# Completing a square for each off-diagonal term: one C–N σ bond and one lone pair of guanidine

Guanidine (CH₅N₃, SMILES NC(N)=N, with its heavy atoms numbered from the left). Bond lengths in Å: C–N3 1.38. We keep 4 electrons in 3 atom-centred combinations of RHF/cc-pVDZ orbitals, and freeze the other 28. They are 1 = sp(C→N3), 2 = sp(N3→C), 3 = sp(N4). Only the repulsion integrals that round to at least 10 millihartree in size are kept, and the mean field of the others is included in h.

H = Σ h_pq E_pq + ½ Σ (pq|rs) (E_pq E_rs − δ_qr E_ps), where E_pq = a†_p↑ a_q↑ + a†_p↓ a_q↓. It is defined by these rounded integrals, in units of 5 millihartree, with h_pq = h_qp and (pq|rs) = (qp|rs) = (rs|pq). Any others are zero.
h11 = −328, h22 = −348, h33 = −356, h12 = −119, h13 = −11, h23 = 4
(11|11) = 167, (11|22) = 111, (11|33) = 64, (22|22) = 190, (22|33) = 50, (33|33) = 148
(12|12) = 4
(11|12) = 6, (11|13) = −5, (22|12) = 3, (22|13) = −3, (33|23) = 2

Proved bounds are rounded outwards, the gaps between them come from the printed numbers, and a number after “at most” is rounded up. Means, estimates and other approximate numbers below are rounded one at a time, so a list of them can miss its exact total in the last digit, and one that shows as zero may just be small. The bounds and gains that are used to compare choices come from unrounded coefficients, so a proof with rounded ones can differ from them. Choices that are combined are tuned again together, so their gains do not simply add.

The aim is to bound the lowest energy E with two up and two down electrons from below, by using the Cauchy–Schwarz inequality to trade every term that moves electrons for terms that only count them.

## A trial state

H is small enough to diagonalize numerically, so we use the ground state and its energy to choose a short trial state, allowing up to nine configurations and 30 determinants in all. For an upper bound, mix these configurations, where |↑↓2⟩ means a†_1↑ a†_2↓ a†_3↑ a†_3↓ acting on the vacuum, and so on:
φ1 = |↑↓2⟩ − |↓↑2⟩
φ2 = |022⟩
φ3 = |202⟩
φ4 = |↑2↓⟩ − |↓2↑⟩
φ5 = |2↑↓⟩ − |2↓↑⟩
The determinant |↑↓2⟩ has the energy −328 − 348 − 2·356 + 148 + 111 + 2·64 + 2·50 = −901. By the Slater–Condon rules, the lower triangle of ⟨φi|H + 901|φj⟩ is
φ1: 8
φ2: −232, 31
φ3: −226, 4, 104
φ4: −12, −34, 0, 186
φ5: 38, 0, 12, 220, 208
Take ψ = 49 φ1 + 50 φ2 + 36 φ3 + 6 φ4 − 6 φ5. Then ⟨ψ|H + 901|ψ⟩ = −1744876 and ⟨ψ|ψ⟩ = 8742, so E ≤ −901 − 1744876/8742 ≤ −1100.59.

## The terms to pay for

Write a1 = a_1↑ and b1 = a_1↓, x1 = a1†a1 and y1 = b1†b1 for their occupations, x1′ = 1 − x1, and so on. Let D be the part of H that is diagonal in these occupations. The ground state can be taken even or odd under reversing all spins. Then a term and its mirror image have the same mean, so we add their coefficients, and we average over each determinant and its mirror image. Measured from −901, D has the values
|↑↓2⟩ 0, |022⟩ 31, |↑2↓⟩ 93, |2↑↓⟩ 104, |202⟩ 104, |220⟩ 342

The amplitude of a single hop can depend on the other occupations. Wherever the hop can act, we can rewrite it by using x + x′ = 1 and the fixed numbers of electrons: the x′ add up to 1 and the y′ add up to 1. We choose the form whose pieces will be cheapest, which usually means factors that are rarely 1 in ψ:
a2†a1: −238 + 12 y1 + 6 y2 becomes −232 y1′ − 226 y2′ − 220 y3′
a3†a1: −22 − 10 y1 − 6 x2 − 6 y2 becomes −34 y1′ − 38 y2′ − 44 y3′
a3†a2: 8 + 4 y3 becomes 12 y1′ + 12 y2′ + 8 y3′

The rest of H is then Σ t (X + X†), with these terms.

| term | X | t | 2t ⟨X⟩ in ψ |
| --- | --- | --- | --- |
| 1 | a1†b2†b1a2 | 4 | 2.20 |
| 2 | a2†b2†b1a1 | 4 | 1.65 |
| 3 | y1′a2†a1 | −232 | −130.04 |
| 4 | y2′a2†a1 | −226 | −91.21 |
| 5 | y3′a2†a1 | −220 | −1.81 |
| 6 | y1′a3†a1 | −34 | −2.33 |
| 7 | y2′a3†a1 | −38 | −2.56 |
| 8 | y3′a3†a1 | −44 | 0.00 |
| 9 | y1′a3†a2 | 12 | −0.81 |
| 10 | y2′a3†a2 | 12 | −0.59 |
| 11 | y3′a3†a2 | 8 | 0.00 |

## Choosing how to factor each term

If X = ±A†B, and α and β are positive with αβ ≥ t², then
α A†A + β B†B + t (X + X†) = (αA ± tB)†(αA ± tB)/α + (β − t²/α) B†B ≥ 0.
So the term can be traded for −α A†A − β B†B, which is diagonal. In a state where these two have the means p and q, the best ratio is α/β = q/p, and the trade costs 2|t| √(pq). We want the factoring with the smallest pq, among those with at most two fermion operators in each factor. To estimate p and q, use ψ, adding 0.001 to the probability of every determinant, without normalizing again, so that none is free.

Term 1, a1†b2†b1a2:
(b2a1)†(b1a2): ⟨x1y2⟩ ≈ 0.287 and ⟨x2y1⟩ ≈ 0.287, which costs about 2.30
−(b1†a1)†(b2†a2): ⟨x1y1′⟩ ≈ 0.281 and ⟨x2y2′⟩ ≈ 0.281, which costs about 2.25
(a2†a1)†(b2†b1): ⟨x1x2′⟩ ≈ 0.430 and ⟨y1y2′⟩ ≈ 0.430, which costs about 3.44
(b1†b2)†(a1†a2): ⟨y1′y2⟩ ≈ 0.568 and ⟨x1′x2⟩ ≈ 0.568, which costs about 4.54
−(a2†b2)†(a1†b1): ⟨x2′y2⟩ ≈ 0.281 and ⟨x1′y1⟩ ≈ 0.281, which costs about 2.25
(a2†b1†)†(a1†b2†): ⟨x2′y1′⟩ ≈ 0.276 and ⟨x1′y2′⟩ ≈ 0.276, which costs about 2.21
Take (a2†b1†)†(a1†b2†).

Term 3, y1′a2†a1:
(b1†a2)†(b1†a1): ⟨x2y1′⟩ ≈ 0.29209 and ⟨x1y1′⟩ ≈ 0.28077, which costs about 132.88
−(a1†b1†)†(a2†b1†): ⟨x1′y1′⟩ ≈ 0.28698 and ⟨x2′y1′⟩ ≈ 0.27565, which costs about 130.50
(y1′)†(a2†a1): ⟨y1′⟩ ≈ 0.567745 and ⟨x1x2′⟩ ≈ 0.430019, which costs about 229.27
(a1†a2)†(y1′): ⟨x1′x2⟩ ≈ 0.56774 and ⟨y1′⟩ ≈ 0.56774, which costs about 263.43
Take −(a1†b1†)†(a2†b1†).

Term 4, y2′a2†a1:
(b2†a2)†(b2†a1): ⟨x2y2′⟩ ≈ 0.28077 and ⟨x1y2′⟩ ≈ 0.15437, which costs about 94.10
−(a1†b2†)†(a2†b2†): ⟨x1′y2′⟩ ≈ 0.27565 and ⟨x2′y2′⟩ ≈ 0.14925, which costs about 91.68
(y2′)†(a2†a1): ⟨y2′⟩ ≈ 0.43002 and ⟨x1x2′⟩ ≈ 0.43002, which costs about 194.37
(a1†a2)†(y2′): ⟨x1′x2⟩ ≈ 0.56774 and ⟨y2′⟩ ≈ 0.43002, which costs about 223.34
Take −(a1†b2†)†(a2†b2†).

Term 5, y3′a2†a1:
(b3†a2)†(b3†a1): ⟨x2y3′⟩ ≈ 0.00612 and ⟨x1y3′⟩ ≈ 0.00612, which costs about 2.69
−(a1†b3†)†(a2†b3†): ⟨x1′y3′⟩ ≈ 0.00512 and ⟨x2′y3′⟩ ≈ 0.00512, which costs about 2.25
(y3′)†(a2†a1): ⟨y3′⟩ ≈ 0.011236 and ⟨x1x2′⟩ ≈ 0.430019, which costs about 30.58
(a1†a2)†(y3′): ⟨x1′x2⟩ ≈ 0.567745 and ⟨y3′⟩ ≈ 0.011236, which costs about 35.14
Take −(a1†b3†)†(a2†b3†).

Term 6, y1′a3†a1:
(b1†a3)†(b1†a1): ⟨x3y1′⟩ ≈ 0.5626 and ⟨x1y1′⟩ ≈ 0.2808, which costs about 27.03
−(a1†b1†)†(a3†b1†): ⟨x1′y1′⟩ ≈ 0.28698 and ⟨x3′y1′⟩ ≈ 0.00512, which costs about 2.61
(y1′)†(a3†a1): ⟨y1′⟩ ≈ 0.56774 and ⟨x1x3′⟩ ≈ 0.01124, which costs about 5.43
(a1†a3)†(y1′): ⟨x1′x3⟩ ≈ 0.56774 and ⟨y1′⟩ ≈ 0.56774, which costs about 38.61
Take −(a1†b1†)†(a3†b1†).

## Balancing the squares

Factor the other terms by the same rule. The bound will be the lowest value of what is left of D, so no determinant may be lowered too far. Each proof is tuned with a small margin for rounding and a slight preference for small α and β, which can lower its bound a little. With the ratios that suit ψ, |202⟩ would be left at about −210.9. Shifting the ratios numerically, to make the lowest value as high as possible, gives these.

| term | t | X | α A†A | β B†B | slack in ψ |
| --- | --- | --- | --- | --- | --- |
| 1 | 4 | (a2†b1†)†(a1†b2†) | 4 x2′y1′ | 4 x1′y2′ | 4.39 |
| 2 | 4 | (a1†b1†)†(a2†b2†) | 2.97 x1′y1′ | 5.39 x2′y2′ | 3.30 |
| 3 | −232 | −(a1†b1†)†(a2†b1†) | 232 x1′y1′ | 232 x2′y1′ | 0.03 |
| 4 | −226 | −(a1†b2†)†(a2†b2†) | 168.57 x1′y2′ | 303 x2′y2′ | 0.01 |
| 5 | −220 | −(a1†b3†)†(a2†b3†) | 215.12 x1′y3′ | 225 x2′y3′ | 0.00 |
| 6 | −34 | −(a1†b1†)†(a3†b1†) | 4.13 x1′y1′ | 280 x3′y1′ | 0.00 |
| 7 | −38 | −(a1†b2†)†(a3†b2†) | 4.52 x1′y2′ | 320 x3′y2′ | 0.00 |
| 8 | −44 | −(a1†b3†)†(a3†b3†) | 6.89 x1′y3′ | 281 x3′y3′ | 0.03 |
| 9 | 12 | −(a2†b1†)†(a3†b1†) | 1.47 x2′y1′ | 98 x3′y1′ | 0.00 |
| 10 | 12 | −(a2†b2†)†(a3†b2†) | 1.92 x2′y2′ | 75.2 x3′y2′ | 0.00 |
| 11 | 8 | −(a2†b3†)†(a3†b3†) | 1.31 x2′y3′ | 49 x3′y3′ | 0.01 |

What is left of D is
|↑↓2⟩ −207.28, |022⟩ −208.1, |↑2↓⟩ −207.005, |2↑↓⟩ −206.755, |202⟩ −206.31, |220⟩ 12
Its lowest value gives E ≥ −901 − 208.1 = −1109.1. That is at most 8.51 below the upper bound. The slacks in the table account for 7.77, and determinants that are left above the lowest for 0.74.

## Looking for better squares

No ratios can do much better with these squares, because they can't rule out a mixture of determinants with about these probabilities, each including its mirror image, in which the terms lower the energy by as much as the squares allow:
|↑↓2⟩ 0.553, |022⟩ 0.278, |↑2↓⟩ 0.0081, |2↑↓⟩ 0.0077, |202⟩ 0.153, |220⟩ 0.000036
These are rounded, and any under 0.000001 are left out, so they may not add up to exactly 1.

A new square can help only if it rules that mixture out.
- Another factoring can help only if its pq is smaller for the mixture.
- Putting 1 = a†a + aa† between A† and B, for any spin orbital, gives factors with one more fermion operator, which lower fewer determinants.
- A square of two products lets its term lower the energy, whatever its sign in ψ. If the term doesn't really lower the energy, add a third product that cancels the other two on ψ. Its cross terms change other terms' coefficients.

For each term, we scan all the other factorings, and all the ways to insert 1 just once in its present factoring, to find which cost least for the mixture. We also scan the terms' factors for a third product that cancels well. The candidates are the most promising few of each kind, judged by their costs and by the terms' signs in ψ.

With the best unrounded ratios, the squares so far give about −1108.33. Here are the candidates that the scan picks, with costs from the unrounded probabilities, and each with the rise from that when all the ratios are balanced again (computed, not proved).
1. Factor some of term 1 as −(b1†a1)†(b2†a2). Its cost for the mixture goes from 2.21 to 2.24. Rise: 0.00.
2. Square a2†b1† + a1†b2† + 2 a1†b1† for term 1. That term's full cost for the mixture is 2.21, and it contributes 2.20 in ψ. Rise: 4.38.
3. Square a1†b1† + a2†b1† + 0.02 a1†b2† for term 3. That term's full cost for the mixture is 128.72, and it contributes −130.04 in ψ. Rise: 4.38.
4. Square a1†b2† + a2†b2† + 0.26 a1†b1† for term 4. That term's full cost for the mixture is 92.91, and it contributes −91.21 in ψ. Rise: 3.26.
5. Factor some of term 5 as (b3†a2)†(b3†a1). Its cost for the mixture goes from 1.74 to 1.75. Rise: 0.00.
We add them in turn, largest rise first, and keep up to four that each gain more than 0.03 plus 6% of the gap to the upper bound, both alone and on top of those already kept. If together they close less than 15% of that gap, we keep none.
Take candidates 2 and 4, for a bound of about −1100.63. The other large rises overlap with these.

We scan again, and try five candidates, but none raises the bound by as much as 0.01 (computed, not proved).

## The improved proof

With |A|² = A†A, subtract
22.5|a2†b1† + a1†b2† + 2 a1†b1†|², which takes 22.5 x2′y1′ + 22.5 x1′y2′ + 90 x1′y1′ from D
226|a1†b2† + a2†b2† + 0.26 a1†b1†|², which takes 226 x1′y2′ + 226 x2′y2′ + 15.2776 x1′y1′ from D
That leaves t = −18.5 for term 1, t = −54.76 for term 2, t = −83.24 for term 3 and t = 0 for term 4.

| term | t | X | α A†A | β B†B | slack in ψ |
| --- | --- | --- | --- | --- | --- |
| 1 | −18.5 | (a2†b1†)†(a1†b2†) | 18.5 x2′y1′ | 18.5 x1′y2′ | 0.00 |
| 2 | −54.76 | (a1†b1†)†(a2†b2†) | 39.77 x1′y1′ | 75.4 x2′y2′ | 0.00 |
| 3 | −83.24 | −(a1†b1†)†(a2†b1†) | 81.43 x1′y1′ | 85.1 x2′y1′ | 0.00 |
| 5 | −220 | −(a1†b3†)†(a2†b3†) | 213.22 x1′y3′ | 227 x2′y3′ | 0.00 |
| 6 | −34 | −(a1†b1†)†(a3†b1†) | 4.27 x1′y1′ | 271 x3′y1′ | 0.00 |
| 7 | −38 | −(a1†b2†)†(a3†b2†) | 4.72 x1′y2′ | 306 x3′y2′ | 0.00 |
| 8 | −44 | −(a1†b3†)†(a3†b3†) | 6.59 x1′y3′ | 294 x3′y3′ | 0.03 |
| 9 | 12 | −(a2†b1†)†(a3†b1†) | 1.55 x2′y1′ | 93 x3′y1′ | 0.00 |
| 10 | 12 | −(a2†b2†)†(a3†b2†) | 2.01 x2′y2′ | 71.9 x3′y2′ | 0.00 |
| 11 | 8 | −(a2†b3†)†(a3†b3†) | 1.26 x2′y3′ | 51 x3′y3′ | 0.01 |

What is left of D is
|↑↓2⟩ −199.685, |022⟩ −199.7476, |↑2↓⟩ −198.905, |2↑↓⟩ −199.08, |202⟩ −199.41, |220⟩ −3
Its lowest value gives E ≥ −901 − 199.7476 = −1100.7476. That is at most 0.16 below the upper bound. The slacks in the table account for 0.04, the squares of three products for 0.01, and determinants that are left above the lowest for 0.10. Rounding accounts for the remaining 0.01.

## Result

So, rounding outwards, −1100.75 ≤ E ≤ −1100.59 is proved for this Hamiltonian. The window is 0.16 wide (about 0.80 millihartree), against the 199.59 by which the upper bound lies below the lowest determinant. Diagonalizing in floating point gives E ≈ −1100.63, which isn't part of the proof.

# The same method for one C–N σ bond and one lone pair of guanidine with its C–N3 bond stretched to 1.60 Å

Guanidine (CH₅N₃, SMILES NC(N)=N, with its heavy atoms numbered from the left), with its C–N3 bond stretched from 1.38 to 1.60 Å. We keep 4 electrons in 3 atom-centred combinations of RHF/cc-pVDZ orbitals, and freeze the other 28. They are 1 = sp(C→N3), 2 = sp(N3→C), 3 = sp(N4). Only the repulsion integrals that round to at least 10 millihartree in size are kept, and the mean field of the others is included in h.

H = Σ h_pq E_pq + ½ Σ (pq|rs) (E_pq E_rs − δ_qr E_ps), where E_pq = a†_p↑ a_q↑ + a†_p↓ a_q↓. It is defined by these rounded integrals, in units of 5 millihartree, with h_pq = h_qp and (pq|rs) = (qp|rs) = (rs|pq). Any others are zero.
h11 = −316, h22 = −314, h33 = −355, h12 = −79, h13 = −11, h23 = 3
(11|11) = 158, (11|22) = 96, (11|33) = 63, (22|22) = 172, (22|33) = 46, (33|33) = 149
(12|12) = 3
(11|12) = 3, (11|13) = −4, (22|13) = −3, (33|23) = 2

The aim is to bound the lowest energy E with two up and two down electrons from below, by using the Cauchy–Schwarz inequality to trade every term that moves electrons for terms that only count them.

## A trial state

H is small enough to diagonalize numerically, so we use the ground state and its energy to choose a short trial state, allowing up to nine configurations and 30 determinants in all. For an upper bound, mix these configurations, where |↑↓2⟩ means a†_1↑ a†_2↓ a†_3↑ a†_3↓ acting on the vacuum, and so on:
φ1 = |↑↓2⟩ − |↓↑2⟩
φ2 = |022⟩
φ3 = |202⟩
φ4 = |2↑↓⟩ − |2↓↑⟩
φ5 = |↑2↓⟩ − |↓2↑⟩
The determinant |↑↓2⟩ has the energy −316 − 314 − 2·355 + 149 + 96 + 2·63 + 2·46 = −877. By the Slater–Condon rules, the lower triangle of ⟨φi|H + 877|φj⟩ is
φ1: 6
φ2: −158, 44
φ3: −152, 3, 94
φ4: 36, 0, 10, 190
φ5: −10, −34, 0, 152, 188
Take ψ = 50 φ1 + 47 φ2 + 34 φ3 − 7 φ4 + 7 φ5. Then ⟨ψ|H + 877|ψ⟩ = −1084658 and ⟨ψ|ψ⟩ = 8561, so E ≤ −877 − 1084658/8561 ≤ −1003.69.

## The terms to pay for

The ground state can be taken even or odd under reversing all spins. Then a term and its mirror image have the same mean, so we add their coefficients, and we average over each determinant and its mirror image. Measured from −877, D has the values
|↑↓2⟩ 0, |022⟩ 44, |↑2↓⟩ 94, |202⟩ 94, |2↑↓⟩ 95, |220⟩ 325

The amplitude of a single hop can depend on the other occupations. Wherever the hop can act, we can rewrite it by using x + x′ = 1 and the fixed numbers of electrons: the x′ add up to 1 and the y′ add up to 1. We choose the form whose pieces will be cheapest, which usually means factors that are rarely 1 in ψ:
a2†a1: −158 + 6 y1 becomes −158 y1′ − 152 y2′ − 152 y3′
a3†a1: −22 − 8 y1 − 6 x2 − 6 y2 becomes −34 y1′ − 36 y2′ − 42 y3′
a3†a2: 6 + 4 y3 becomes 10 y1′ + 10 y2′ + 6 y3′

The rest of H is then Σ t (X + X†), with these terms.

| term | X | t | 2t ⟨X⟩ in ψ |
| --- | --- | --- | --- |
| 1 | a1†b2†b1a2 | 3 | 1.75 |
| 2 | a2†b2†b1a1 | 3 | 1.12 |
| 3 | y1′a2†a1 | −158 | −86.74 |
| 4 | y2′a2†a1 | −152 | −60.37 |
| 5 | y3′a2†a1 | −152 | −1.74 |
| 6 | y1′a3†a1 | −34 | −2.61 |
| 7 | y2′a3†a1 | −36 | −2.94 |
| 8 | y3′a3†a1 | −42 | 0.00 |
| 9 | y1′a3†a2 | 10 | −0.82 |
| 10 | y2′a3†a2 | 10 | −0.56 |
| 11 | y3′a3†a2 | 6 | 0.00 |

## Choosing how to factor each term

Term 1, a1†b2†b1a2:
(b2a1)†(b1a2): ⟨x1y2⟩ ≈ 0.307 and ⟨x2y1⟩ ≈ 0.307, which costs about 1.84
−(b1†a1)†(b2†a2): ⟨x1y1′⟩ ≈ 0.300 and ⟨x2y2′⟩ ≈ 0.300, which costs about 1.80
(a2†a1)†(b2†b1): ⟨x1x2′⟩ ≈ 0.4358 and ⟨y1y2′⟩ ≈ 0.4358, which costs about 2.61
(b1†b2)†(a1†a2): ⟨y1′y2⟩ ≈ 0.559 and ⟨x1′x2⟩ ≈ 0.559, which costs about 3.35
−(a2†b2)†(a1†b1): ⟨x2′y2⟩ ≈ 0.300 and ⟨x1′y1⟩ ≈ 0.300, which costs about 1.80
(a2†b1†)†(a1†b2†): ⟨x2′y1′⟩ ≈ 0.293 and ⟨x1′y2′⟩ ≈ 0.293, which costs about 1.76
Take (a2†b1†)†(a1†b2†).

Term 3, y1′a2†a1:
(b1†a2)†(b1†a1): ⟨x2y1′⟩ ≈ 0.2658 and ⟨x1y1′⟩ ≈ 0.2997, which costs about 89.19
−(a1†b1†)†(a2†b1†): ⟨x1′y1′⟩ ≈ 0.25903 and ⟨x2′y1′⟩ ≈ 0.29302, which costs about 87.06
(y1′)†(a2†a1): ⟨y1′⟩ ≈ 0.55878 and ⟨x1x2′⟩ ≈ 0.43578, which costs about 155.93
(a1†a2)†(y1′): ⟨x1′x2⟩ ≈ 0.55878 and ⟨y1′⟩ ≈ 0.55878, which costs about 176.57
Take −(a1†b1†)†(a2†b1†).

Term 4, y2′a2†a1:
(b2†a2)†(b2†a1): ⟨x2y2′⟩ ≈ 0.29975 and ⟨x1y2′⟩ ≈ 0.14275, which costs about 62.88
−(a1†b2†)†(a2†b2†): ⟨x1′y2′⟩ ≈ 0.29302 and ⟨x2′y2′⟩ ≈ 0.13603, which costs about 60.69
(y2′)†(a2†a1): ⟨y2′⟩ ≈ 0.4358 and ⟨x1x2′⟩ ≈ 0.4358, which costs about 132.48
(a1†a2)†(y2′): ⟨x1′x2⟩ ≈ 0.55878 and ⟨y2′⟩ ≈ 0.43578, which costs about 150.01
Take −(a1†b2†)†(a2†b2†).

Term 5, y3′a2†a1:
(b3†a2)†(b3†a1): ⟨x2y3′⟩ ≈ 0.00772 and ⟨x1y3′⟩ ≈ 0.00772, which costs about 2.35
−(a1†b3†)†(a2†b3†): ⟨x1′y3′⟩ ≈ 0.0067 and ⟨x2′y3′⟩ ≈ 0.0067, which costs about 2.04
(y3′)†(a2†a1): ⟨y3′⟩ ≈ 0.01445 and ⟨x1x2′⟩ ≈ 0.43578, which costs about 24.12
(a1†a2)†(y3′): ⟨x1′x2⟩ ≈ 0.558776 and ⟨y3′⟩ ≈ 0.014447, which costs about 27.31
Take −(a1†b3†)†(a2†b3†).

Term 6, y1′a3†a1:
(b1†a3)†(b1†a1): ⟨x3y1′⟩ ≈ 0.5521 and ⟨x1y1′⟩ ≈ 0.2997, which costs about 27.66
−(a1†b1†)†(a3†b1†): ⟨x1′y1′⟩ ≈ 0.25903 and ⟨x3′y1′⟩ ≈ 0.00672, which costs about 2.84
(y1′)†(a3†a1): ⟨y1′⟩ ≈ 0.55878 and ⟨x1x3′⟩ ≈ 0.01445, which costs about 6.11
(a1†a3)†(y1′): ⟨x1′x3⟩ ≈ 0.5588 and ⟨y1′⟩ ≈ 0.5588, which costs about 38.00
Take −(a1†b1†)†(a3†b1†).

## Balancing the squares

Factor the other terms by the same rule. With the ratios that suit ψ, |202⟩ would be left at about −135.5. Shifting the ratios numerically, to make the lowest value as high as possible, gives these.

| term | t | X | α A†A | β B†B | slack in ψ |
| --- | --- | --- | --- | --- | --- |
| 1 | 3 | (a2†b1†)†(a1†b2†) | 3 x2′y1′ | 3 x1′y2′ | 3.50 |
| 2 | 3 | (a1†b1†)†(a2†b2†) | 2.22 x1′y1′ | 4.06 x2′y2′ | 2.24 |
| 3 | −158 | −(a1†b1†)†(a2†b1†) | 169 x1′y1′ | 147.72 x2′y1′ | 0.00 |
| 4 | −152 | −(a1†b2†)†(a2†b2†) | 105.02 x1′y2′ | 220 x2′y2′ | 0.01 |
| 5 | −152 | −(a1†b3†)†(a2†b3†) | 152 x1′y3′ | 152 x2′y3′ | 0.00 |
| 6 | −34 | −(a1†b1†)†(a3†b1†) | 5.17 x1′y1′ | 224 x3′y1′ | 0.00 |
| 7 | −36 | −(a1†b2†)†(a3†b2†) | 5.13 x1′y2′ | 253 x3′y2′ | 0.00 |
| 8 | −42 | −(a1†b3†)†(a3†b3†) | 5.5 x1′y3′ | 321 x3′y3′ | 0.03 |
| 9 | 10 | −(a2†b1†)†(a3†b1†) | 1.43 x2′y1′ | 70 x3′y1′ | 0.00 |
| 10 | 10 | −(a2†b2†)†(a3†b2†) | 2.06 x2′y2′ | 48.6 x3′y2′ | 0.00 |
| 11 | 6 | −(a2†b3†)†(a3†b3†) | 0.79 x2′y3′ | 46 x3′y3′ | 0.00 |

What is left of D is
|↑↓2⟩ −132.65, |022⟩ −132.39, |↑2↓⟩ −131.75, |202⟩ −132.12, |2↑↓⟩ −132.195, |220⟩ −42
Its lowest value gives E ≥ −877 − 132.65 = −1009.65. That is at most 5.96 below the upper bound. The slacks in the table account for 5.78, and determinants that are left above the lowest for 0.15. Rounding accounts for the remaining 0.03.

## Looking for better squares

No ratios can do much better with these squares, because they can't rule out a mixture of determinants with about these probabilities, each including its mirror image, in which the terms lower the energy by as much as the squares allow:
|↑↓2⟩ 0.583, |022⟩ 0.255, |↑2↓⟩ 0.012, |202⟩ 0.139, |2↑↓⟩ 0.012, |220⟩ 0.000064
These are rounded, and any under 0.000001 are left out, so they may not add up to exactly 1.

With the best unrounded ratios, the squares so far give about −1009.48. Here are the candidates that the scan picks, with costs from the unrounded probabilities, and each with the rise from that when all the ratios are balanced again (computed, not proved).
1. Factor some of term 1 as −(b1†a1)†(b2†a2). Its cost for the mixture goes from 1.75 to 1.78. Rise: 0.00.
2. Square a2†b1† + a1†b2† + 2.1 a1†b1† for term 1. That term's full cost for the mixture is 1.75, and it contributes 1.75 in ψ. Rise: 3.47.
3. Square a1†b1† + a2†b1† − 0.06 a1†b2† for term 3. That term's full cost for the mixture is 86.10, and it contributes −86.74 in ψ. Rise: 0.00.
4. Square a1†b2† + a2†b2† + 0.34 a1†b1† for term 4. That term's full cost for the mixture is 61.16, and it contributes −60.37 in ψ. Rise: 2.23.
5. Factor some of term 5 as (b3†a2)†(b3†a1). Its cost for the mixture goes from 1.77 to 1.79. Rise: 0.00.
Take candidates 2 and 4, for a bound of about −1003.74.

We scan again, and try five candidates, but none raises the bound by as much as 0.01 (computed, not proved).

## The improved proof

With |A|² = A†A, subtract
21.3|a2†b1† + a1†b2† + 2.1 a1†b1†|², which takes 21.3 x2′y1′ + 21.3 x1′y2′ + 93.933 x1′y1′ from D
152|a1†b2† + a2†b2† + 0.34 a1†b1†|², which takes 152 x1′y2′ + 152 x2′y2′ + 17.5712 x1′y1′ from D
That leaves t = −18.3 for term 1, t = −48.68 for term 2, t = −16.86 for term 3 and t = 0 for term 4.

| term | t | X | α A†A | β B†B | slack in ψ |
| --- | --- | --- | --- | --- | --- |
| 1 | −18.3 | (a2†b1†)†(a1†b2†) | 18.3 x2′y1′ | 18.3 x1′y2′ | 0.00 |
| 2 | −48.68 | (a1†b1†)†(a2†b2†) | 35.75 x1′y1′ | 66.3 x2′y2′ | 0.00 |
| 3 | −16.86 | −(a1†b1†)†(a2†b1†) | 18.1 x1′y1′ | 15.71 x2′y1′ | 0.00 |
| 5 | −152 | −(a1†b3†)†(a2†b3†) | 152 x1′y3′ | 152 x2′y3′ | 0.00 |
| 6 | −34 | −(a1†b1†)†(a3†b1†) | 5.38 x1′y1′ | 215 x3′y1′ | 0.01 |
| 7 | −36 | −(a1†b2†)†(a3†b2†) | 5.32 x1′y2′ | 244 x3′y2′ | 0.01 |
| 8 | −42 | −(a1†b3†)†(a3†b3†) | 5.3 x1′y3′ | 333 x3′y3′ | 0.03 |
| 9 | 10 | −(a2†b1†)†(a3†b1†) | 1.48 x2′y1′ | 68 x3′y1′ | 0.00 |
| 10 | 10 | −(a2†b2†)†(a3†b2†) | 2.16 x2′y2′ | 46.3 x3′y2′ | 0.00 |
| 11 | 6 | −(a2†b3†)†(a3†b3†) | 0.77 x2′y3′ | 47 x3′y3′ | 0.00 |

What is left of D is
|↑↓2⟩ −126.855, |022⟩ −126.7342, |↑2↓⟩ −126.15, |202⟩ −126.46, |2↑↓⟩ −126.535, |220⟩ −55
Its lowest value gives E ≥ −877 − 126.855 = −1003.855. That is at most 0.17 below the upper bound. The slacks in the table account for 0.05, the squares of three products for 0.00, and determinants that are left above the lowest for 0.10. Rounding accounts for the remaining 0.02.

## Result

So, rounding outwards, −1003.86 ≤ E ≤ −1003.69 is proved for this Hamiltonian. The window is 0.17 wide (about 0.85 millihartree), against the 126.69 by which the upper bound lies below the lowest determinant. Diagonalizing in floating point gives E ≈ −1003.74, which isn't part of the proof.